Boundary terms in a cluster bound for the ionic Hubbard model on the chain at n = 1

Spin-½ electrons move on an infinite one-dimensional lattice with sites A and B in each cell. Each cell's bonds, with the far end's cell offset in brackets, are A–B, B–A(1). Each site has two bonds.

  H = −Σ_bonds t T_ij + Σ_sites [(U/2) q_i² + ε q_i],

with T_ij = Σ_σ (c†_iσ c_jσ + h.c.) and q_i = n_i − 1. Here t = 1 and U = 8; ε = 0.5 on A; ε = −0.5 on B. There is n = 1 electron per site, and e is the ground-state energy per site.

Take the cluster A0 B0 A1 B1 A2 B2, with sites numbered 1 to 6 in that order. Sites are named by position, so B1 is site B of cell 1. Which equalities between the means of equivalent operators raise its lower bound on e most, starting from equal weights?

Bounds are rounded outwards (lower ones down, upper ones up). Gaps and percentages come from the printed numbers.

Averaging a ground state over the lattice's symmetries keeps its energy and gives equivalent terms equal means. So if a cluster operator h has the same total coefficient, for each type of term, as one cell of H − μ Σ q_i, then 2e = ⟨h⟩, which is at least the lowest level λ of h over all sectors of particle number and Sᶻ. Each bound has its own best μ, and a cluster's means refer to a mixture of the lowest states of h with the right density. The cluster has the bonds 12 23 34 45 56. Equal weights give
  h = −0.4(T_12 + T_23 + T_34 + T_45 + T_56) + (4/3)(q_1² + q_2² + q_3² + q_4² + q_5² + q_6²) + (1/6)(q_1 + q_3 + q_5) − (1/6)(q_2 + q_4 + q_6) − μ[(1/3)(q_1 + q_2 + q_3 + q_4 + q_5 + q_6)],
and e ≥ −0.4196 at μ ≈ 0.00. The largest sector has 400 states. Some of the means that should agree are (uncertified)
  q_1² 0.070, q_3² 0.101, q_5² 0.103;
  q_2² 0.103, q_4² 0.101, q_6² 0.070;
  T_12 0.954, T_23 0.540, T_34 0.893, T_45 0.540, T_56 0.954.

Upper bounds come from trial states. Uncorrelated sites, filled at random so as to minimize just the on-site terms, have energy 0. A Hartree–Fock state (local spins up to 0.47, hardly any net spin) gives e ≤ −0.2493. Matrix-product states of bond dimension 16, 40 and 100 give e ≤ −0.3312, −0.3314 and −0.3315. A gap is the distance from a lower bound to −0.3315, relative to the energy 0.3315 gained over the uncorrelated sites.

If operators F and G are equivalent in the lattice, a multiple of F − G may be added to h, and the best one forces ⟨F⟩ = ⟨G⟩. We write S_i for the spin at i, Y_ij = Σ_σ (c†_iσ c_jσ + h.c.)(n_i,−σ − n_j,−σ)² and S_ij = ½ c†_i σ c_j + h.c. (σ being the Pauli matrices). For the five types of operator whose means disagree most, among simple ones on up to three orbitals, imposing just the most violated relation gives
  Y_12 − Y_23, with mean 0.446: e ≥ −0.4129;
  T_12 − T_23, with mean 0.414: e ≥ −0.4135;
  S_2·S_3 − S_1·S_2, with mean 0.377: e ≥ −0.4095;
  S_2·S_5 − S_3·S_6, with mean 0.148: e ≥ −0.4158;
  S_6·S_35 − S_2·S_35, with mean 0.113: e ≥ −0.4162.
Each step below makes such trials and keeps the best, reoptimizing all coefficients. An arrow is a translation, and ~ another symmetry.
step | F | G | their sites | ⟨F⟩, ⟨G⟩ before | both after | lower bound | its rise as a share of the starting gap
1 | S_2·S_3 | S_1·S_2 | B0 A1 ~ A0 B0 | −0.226, −0.603 | −0.434 | −0.4095 | 11%
2 | S_2·S_5 | S_1·S_4 | B0 A2 ~ A0 B1 | −0.089, −0.358 | −0.193 | −0.4010 | 10%
3 | q_3² | q_1² | A1 → A0 | 0.103, 0.056 | 0.079 | −0.3954 | 6.4%
4 | Y_12 | Y_23 | A0 B0 ~ B0 A1 | 0.851, 0.586 | 0.708 | −0.3786 | 19%
5 | Y_56 | Y_34 | A2 B2 → A1 B1 | 0.741, 0.489 | 0.576 | −0.3738 | 5.4%
6 | q_2² | q_6² | B0 → B2 | 0.107, 0.036 | 0.067 | −0.3567 | 19%
7 | T_45 | T_12 | B1 A2 ~ A0 B0 | 0.733, 0.609 | 0.633 | −0.3552 | 1.7%
8 | T_56 | T_45 | A2 B2 ~ B1 A2 | 0.745, 0.633 | 0.676 | −0.3528 | 2.7%
9 | q_6 | q_2 | B2 → B0 | 0.054, 0.012 | 0.023 | −0.3492 | 4.1%
10 | S_4·S_35 | S_2·S_13 | B1 A1 A2 → B0 A0 A1 | −0.074, −0.129 | −0.096 | −0.3480 | 1.4%
11 | S_3·S_24 | S_5·S_46 | A1 B0 B1 → A2 B1 B2 | −0.087, −0.143 | −0.102 | −0.3472 | 0.9%
12 | q_5 | q_1 | A2 → A0 | −0.010, −0.041 | −0.022 | −0.3465 | 0.8%

At step 6 the largest mismatch, 0.162 between T_45 and T_56, would have gained 0.0015, against 0.0171 for the one kept. Steps 1, 2, 4, 5, 10 and 11 bring in operators that h did not contain. Rounded to three decimals, the final certificate, at μ = 0.155, adds to h
  0.006(S_2·S_3 − S_1·S_2) + 0.052(S_2·S_5 − S_1·S_4) + 1.21(q_3² − q_1²) + 0.256(Y_12 − Y_23) + 0.098(Y_56 − Y_34) + 1.335(q_2² − q_6²) + 0.208(T_45 − T_12) + 0.139(T_56 − T_45) + 0.213(q_6 − q_2) + 0.085(S_4·S_35 − S_2·S_13) + 0.056(S_3·S_24 − S_5·S_46) + 0.088(q_5 − q_1).
With 0, 1, 2, … electrons the lowest levels are about 8.31, 4.92, 2.20, 0.50, −0.64, −0.694, −0.693, −0.693, −0.62, 0.48, 2.21, 4.69, 7.69. The proved minimum gives e ≥ −0.6936/2 = −0.3468. A separate certificate, not shown, has less rounded coefficients, and its own minimum over all particle numbers gives −0.3465.

Optimizing the weights of H's terms imposes 12 relations and gives −0.3461. Whole families, with P_ij = c†_i↑ c†_i↓ c_j↓ c_j↑ + h.c., X_ij = Σ_σ (c†_iσ c_jσ + h.c.)(n_i,−σ − ½) and R_kij = c†_k↑ c†_k↓ (c_i↓ c_j↑ + c_j↓ c_i↑) + h.c., add to that:
family | more relations | lower bound | share of that gap closed
+ q_k² S_i·S_j | 28 | −0.3458 | 2.1%
+ Y_ij | 8 | −0.3458 | 2.1%
+ S_k·S_ij | 28 | −0.3459 | 1.4%
+ q_i² q_j² | 8 | −0.3459 | 1.4%
+ P_ij | 8 | −0.3459 | 1.4%
+ q_i q_j | 8 | −0.3459 | 1.4%
+ S_i·S_j | 8 | −0.3460 | 0.7%
+ R_kij | 28 | −0.3460 | 0.7%
+ q_k² T_ij | 28 | −0.3460 | 0.7%
+ X_ij | 20 | −0.3460 | 0.7%
+ q_k T_ij | 28 | −0.3460 | 0.7%
+ the families on up to two orbitals together | 84 | −0.3457 | 2.7%
The first eight families' largest mismatches at the optimized weights are q_6² S_3·S_4 −0.033 against q_4² S_1·S_2 −0.034; Y_12 0.625 against Y_34 0.618; S_4·S_15 0.074 against S_2·S_15 0.066; q_1² q_2² 0.041 against q_3² q_4² 0.040; P_12 0.038 against P_34 0.037; q_3 q_4 −0.038 against q_1 q_2 −0.039; S_4·S_5 −0.417 against S_5·S_6 −0.418; R_645 0.002 against R_456 0.0005.
The families q_i q_j², q_k S_i·S_j, T_ij and q_k q_i q_j, with 60 relations in all, gain next to nothing alone and have no row. The last row took 1 s from a warm start, and the twelve chosen relations reach 99% of its gain over their starting point.

The gap 0.0142 of the best bound splits among the terms of H by the difference of their uncertified means:
term | coefficient per site | mean in the bound | in the best trial state | part of the gap
q_i² on A | 2 | 0.08101 | 0.07576 | −0.01050
q_i on A | 0.25 | −0.01742 | −0.01618 | 0.00031
q_i² on B | 2 | 0.08101 | 0.07576 | −0.01050
q_i on B | −0.25 | 0.01742 | 0.01618 | 0.00031
T_ij | −1 | 0.66099 | 0.62647 | 0.03452
These approximate parts add up to 0.01414.

Result: −0.3457 ≤ e ≤ −0.3315, a gap of 4.3%. The lower bound comes from adding the families on up to two orbitals together, by a separate certificate that is not shown. The best mean-field energy found, −0.2493, is too high by 0.0822 to 0.0964.